Choosing moments to bound the energy of the anion of thiazole in the Hubbard model

The neutral parent is C₃H₃NS, with the SMILES c1cscn1. Its five heavy atoms, numbered in that order, have one π orbital each, and the five bonds are 1–2–3–4–5 and 1–5. The Hamiltonian is H = −t Σ hᵢⱼ + Σ εᵢnᵢ + U Σ nᵢ↑nᵢ↓, where hᵢⱼ = Σσ (c†ᵢσ cⱼσ + h.c.) hops along a bond. Here t = 1 and U = 2, so energies are in units of t. The site energy εᵢ is −2 on sulfur 3, −0.5 on nitrogen 5, and 0 elsewhere.

E₀ is the lowest energy of this finite lattice model with seven π electrons. Which of nine families of constraints raise a lower bound on it most?

Bounds are rounded outwards (lower ones down, upper ones up). Unless stated otherwise, gaps and percentages come from the printed numbers.

The Hückel levels are −2.8834, −1.4785, −0.6738, 1.0661 and 1.4695, so seven free electrons leave an open shell, with one in the orbital at 1.0661, at a total of −9.01. With the interaction, the best determinant found gives E₀ ≤ −4.15944, and a numerical eigenvector of spin 1/2 over 50 determinants gives E₀ ≤ −4.31787. Their difference, 0.15843, serves as the correlation energy.

A ground state chosen with total Sᶻ = ½ makes the matrix ⟨A†B⟩ positive semidefinite for A, B in any list of operators, and has ⟨A†(Σnᵢ − 7)⟩ = ⟨A†(Sᶻ − ½)⟩ = 0, so the least ⟨H⟩ under these conditions is a lower bound. The first list has 1, cᵢσ, nᵢ, nᵢ↑nᵢ↓, cᵢ↑cᵢ↓, the spins Sᵢ and their adjoints. Operators that lead to an impossible sector are set to annihilate the state. There are 145 unknown moments, and the bound is −5.00520. No state has the optimal moments found. They make atom 1 empty, single and double with probabilities p₀ = 0.000, p₁ = 0.899 and p₂ = 0.101, for which Cauchy–Schwarz limits √(⟨h₁₂⟩² + ⟨h₁₅⟩²) to √(8p₁)(√p₀ + √p₂) = 0.85, yet they have √(1.444² + 1.181²) = 1.87.

At atom 1 the equations of motion are
  [c₁↑, H] = −c₂↑ − c₅↑ + 2n₁↓c₁↑,
  [n₁↓c₁↑, H] = 2n₁↓c₁↑ − (n₁↓c₂↑ − S⁻₁c₂↓ + c†₂↓c₁↑c₁↓) − (n₁↓c₅↑ − S⁻₁c₅↓ + c†₅↓c₁↑c₁↓).
They suggest some of these nine candidates, each taken together with adjoints, spin-rotated images and i ↔ j:
- Hubbard operators: nᵢ↓cᵢ↑ on the 5 atoms
- bond hops: c†ᵢσ cⱼσ′ on the 5 bonds
- bond pairs: cᵢσ cⱼσ′ on the 5 bonds
- spin-dressed electrons: Sᶻᵢcⱼ↑ + S⁻ᵢcⱼ↓ on the 5 bonds
- pair-dressed holes: c†ⱼ↓cᵢ↑cᵢ↓ on the 5 bonds
- assisted hops: Σσ (nᵢ,−σ − ½)c†ᵢσ cⱼσ on the 5 bonds
- distant spin dressings: Sᶻᵢcₖ↑ + S⁻ᵢcₖ↓ on the 5 pairs i, k two bonds apart
- two-site density matrices: ρ ⪰ 0 on the 5 bonds
- stationarity conditions: ⟨[H, A†B]⟩ = 0, true of any eigenstate, for A and B of the form cᵢ↑ or nᵢ↓cᵢ↑

Each round tries every candidate left. The table gives the share of the remaining gap that it closes, and the best is kept. A row ends when its family is kept. We stop after six rounds. Figures for sets whose bounds aren't printed use unrounded values.

candidate | round 1 | round 2 | round 3 | round 4 | round 5 | round 6
Hubbard operators | 80% | 36% | 39%
bond hops | 86%
bond pairs | 24% | 33% | 27% | 16% | 16% | 7%
spin-dressed electrons | 0% | 30% | 36% | 54%
pair-dressed holes | 62% | 21% | 9% | 40% | 61%
assisted hops | 40% | 50%
distant spin dressings | 0% | 7% | 10% | 24% | 50% | 57%
two-site density matrices | 52% | 11% | 15% | 40% | 33% | 11%
stationarity conditions | 0% | 1% | 14% | 19% | 14% | 16%

round | added | moments | largest block | seconds for the kept set | E₀ ≥ | gap/correlation energy
1 | bond hops | 385 | 34 | 0.4 | −4.41723 | 63%
2 | assisted hops | 710 | 54 | 1.1 | −4.36726 | 31%
3 | Hubbard operators | 715 | 54 | 1.1 | −4.34792 | 19%
4 | spin-dressed electrons | 855 | 54 | 1.3 | −4.33173 | 8.7%
5 | pair-dressed holes | 1095 | 54 | 2.0 | −4.32334 | 3.5%
6 | distant spin dressings | 1380 | 54 | 5.0 | −4.32023 | 1.5%

The spin-dressed electrons work together with the bond hops: they raise the bound by under 0.001 in round 1, but by 0.030 in round 2. Once the bond hops are in, the gain from Hubbard operators falls from 0.548 to 0.036. Leaving one family out of the final set multiplies its gap by 3.1 (bond hops), 1.87 (assisted hops), 2.3 (Hubbard operators), 4.1 (spin-dressed electrons), 2.9 (pair-dressed holes) and 2.3 (distant spin dressings).

Here are some uncertified moments of the optima found, beside the trial state's. Some spin correlations are left out.

moment | round 1 | round 2 | round 6 | trial state
⟨n₁⟩ | 1.218 | 1.201 | 1.179 | 1.178
⟨n₂⟩ | 1.265 | 1.265 | 1.260 | 1.259
⟨n₃⟩ | 1.795 | 1.806 | 1.817 | 1.817
⟨n₄⟩ | 1.296 | 1.312 | 1.325 | 1.326
⟨n₅⟩ | 1.425 | 1.417 | 1.419 | 1.420
⟨n₁↑n₁↓⟩ | 0.294 | 0.296 | 0.291 | 0.292
⟨n₂↑n₂↓⟩ | 0.307 | 0.319 | 0.322 | 0.322
⟨n₃↑n₃↓⟩ | 0.797 | 0.807 | 0.817 | 0.818
⟨n₄↑n₄↓⟩ | 0.318 | 0.338 | 0.349 | 0.350
⟨n₅↑n₅↓⟩ | 0.460 | 0.463 | 0.470 | 0.471
⟨h₁₂⟩ | 1.216 | 1.266 | 1.319 | 1.323
⟨h₁₅⟩ | 1.079 | 1.117 | 1.147 | 1.148
⟨h₂₃⟩ | 0.602 | 0.575 | 0.542 | 0.542
⟨h₃₄⟩ | 0.581 | 0.540 | 0.497 | 0.496
⟨h₄₅⟩ | 0.988 | 0.995 | 0.971 | 0.970
⟨S₁·S₂⟩ | – | – | −0.252 | −0.253
⟨S₁·S₅⟩ | – | – | −0.158 | −0.157
⟨S₂·S₃⟩ | – | – | −0.005 | −0.005
⟨S₃·S₄⟩ | – | – | 0.012 | 0.012

The mean occupations per one-electron orbital, each rounded on its own, are:

level | round 1 | round 2 | round 6 | trial state
−2.8834 | 1.984 | 1.991 | 1.996 | 1.996
−1.4785 | 1.972 | 1.979 | 1.977 | 1.977
−0.6738 | 1.992 | 1.974 | 1.952 | 1.953
1.0661 | 0.840 | 0.913 | 1.004 | 1.006
1.4695 | 0.213 | 0.143 | 0.071 | 0.067

With the multipliers checked in interval arithmetic, the families kept give −4.32023 ≤ E₀ ≤ −4.31787.